Bounds on the charge gap of dibenzofuran in the Hubbard model

The molecule is C₁₂H₈O, with the SMILES c1ccc2c(c1)oc1ccccc12. Its 13 heavy atoms, numbered in that order, have one π orbital each, and the 15 bonds are 1–2–3–4–5–6, 7–8–…–13, 1–6, 4–13, 5–7 and 8–13. The Hamiltonian is H = −t Σ hᵢⱼ + Σ εᵢnᵢ + U Σ nᵢ↑nᵢ↓, where hᵢⱼ = Σσ (c†ᵢσ cⱼσ + h.c.) hops along a bond. Here t = 1 and U = 1.5, so energies are in units of t. The site energy εᵢ is −2.75 on oxygen 7, and 0 elsewhere.

E(N) is the lowest energy of this finite lattice model with N π electrons and any spin. We bound Δ = E(15) + E(13) − 2E(14), the model's ionization energy less its electron affinity.

Bounds are rounded outwards (lower ones down, upper ones up). Differences and percentages come from the printed numbers.

The Hückel levels are −3.4891, −2.0580, −1.8912, −1.3132, −1, −0.7861, −0.7046, 0.7692, 1, 1.1576, 1.3174, 1.9695 and 2.2784, so 14 free electrons close a shell below a gap of 1.4738. Atom by atom, the frontier orbitals are (0.40, 0.14, −0.30, −0.35, −0.30, 0.14, 0, 0.30, −0.14, −0.40, −0.14, 0.30, 0.35) at −0.7046 and (0.39, −0.03, −0.37, 0.31, −0.18, −0.27, 0.10, −0.18, −0.27, 0.39, −0.03, −0.37, 0.31) at 0.7692.

energy | N = 13 | N = 14 | N = 15 | second difference
free electrons | −21.7798 | −22.4844 | −21.7152 | 1.4738
least interaction energy | 0 | 1.5 | 3 | 0
best determinant found (upper bounds) | −16.665 | −16.596 | −15.070 | 1.457
matrix-product state (upper bounds) | −17.072 | −17.024 | −15.464 | 1.512

To prove Δ > 0, lower bounds on E(13) and E(15) must add up to more than 2×(−17.024) = −34.048. For each N we minimize ⟨H⟩ over moments for which ⟨A†B⟩ is a positive semidefinite matrix and ⟨A†(Σnᵢ − N)⟩ = 0, averaging over the symmetry (1↔10, 2↔11, 3↔12, 4↔13, 5↔8, 6↔9), and verify the dual solution in interval arithmetic. For N = 13 and 15 every multiplet has a member with total Sᶻ = ½, so that is fixed too. Rung 0 draws A and B from 1, cᵢσ, nᵢ, nᵢ↑nᵢ↓, cᵢ↑cᵢ↓ and the spins Sᵢ, and each later rung adds a family, all together with adjoints, spin-rotated images and i ↔ j.

rung | added | most moments | seconds | E(13) ≥ | E(14) ≥ | E(15) ≥ | Δ ≥ | Δ ≤
0 | – | 549 | 1.5 | −20.736 | −20.979 | −18.715 | −5.403 | 9.422
1 | nᵢ↓cᵢ↑ on the 13 atoms | 789 | 2.4 | −17.592 | −17.283 | −15.903 | 0.553 | 2.030
2 | Sᶻᵢcⱼ↑ + S⁻ᵢcⱼ↓ on the 15 bonds | 1894 | 14 | −17.337 | −17.141 | −15.666 | 1.045 | 1.746
3 | c†ⱼ↓cᵢ↑cᵢ↓ on the 15 bonds | 3681 | 69 | −17.319 | −17.138 | −15.650 | 1.079 | 1.740

Rung 1 is the first to prove Δ > 0. By the last, 14 electrons are favoured over both 13 and 15 for every chemical potential between −17.024 + 17.319 = 0.295 and −15.650 + 17.024 = 1.374. The last brackets on the three energies are 0.247, 0.114 and 0.186 wide, which makes that on Δ 0.661 wide, or 44% of the trial states' |Δ|.

Rung 2 gives these bounds when it is told less about the sector.

rung 2 with | E(13) ≥ | E(14) ≥ | E(15) ≥ | Δ ≥ | Δ ≤
no condition on Sᶻ | −17.387 | −17.141 | −15.719 | 0.942 | 1.746
only ⟨Σnᵢ⟩ = N | −17.387 | −17.141 | −15.719 | 0.942 | 1.746

These are some of the last rung's uncertified moments, with the symmetry-averaged trial states' in brackets.

moment | N = 13 | N = 14 | N = 15
⟨n₁⟩ | 0.935 (0.885) | 1.012 (1.012) | 1.123 (1.137)
⟨n₂⟩ | 0.952 (0.985) | 1.024 (1.025) | 1.069 (1.053)
⟨n₃⟩ | 0.931 (0.931) | 1.012 (1.011) | 1.120 (1.125)
⟨n₄⟩ | 0.960 (0.922) | 1.037 (1.039) | 1.123 (1.135)
⟨n₅⟩ | 0.900 (0.893) | 0.980 (0.979) | 1.035 (1.021)
⟨n₆⟩ | 0.953 (0.986) | 1.032 (1.031) | 1.117 (1.116)
⟨n₇⟩ | 1.738 (1.797) | 1.806 (1.808) | 1.827 (1.828)
Σ⟨nᵢ↑nᵢ↓⟩ | 2.586 (2.842) | 3.209 (3.342) | 3.690 (3.890)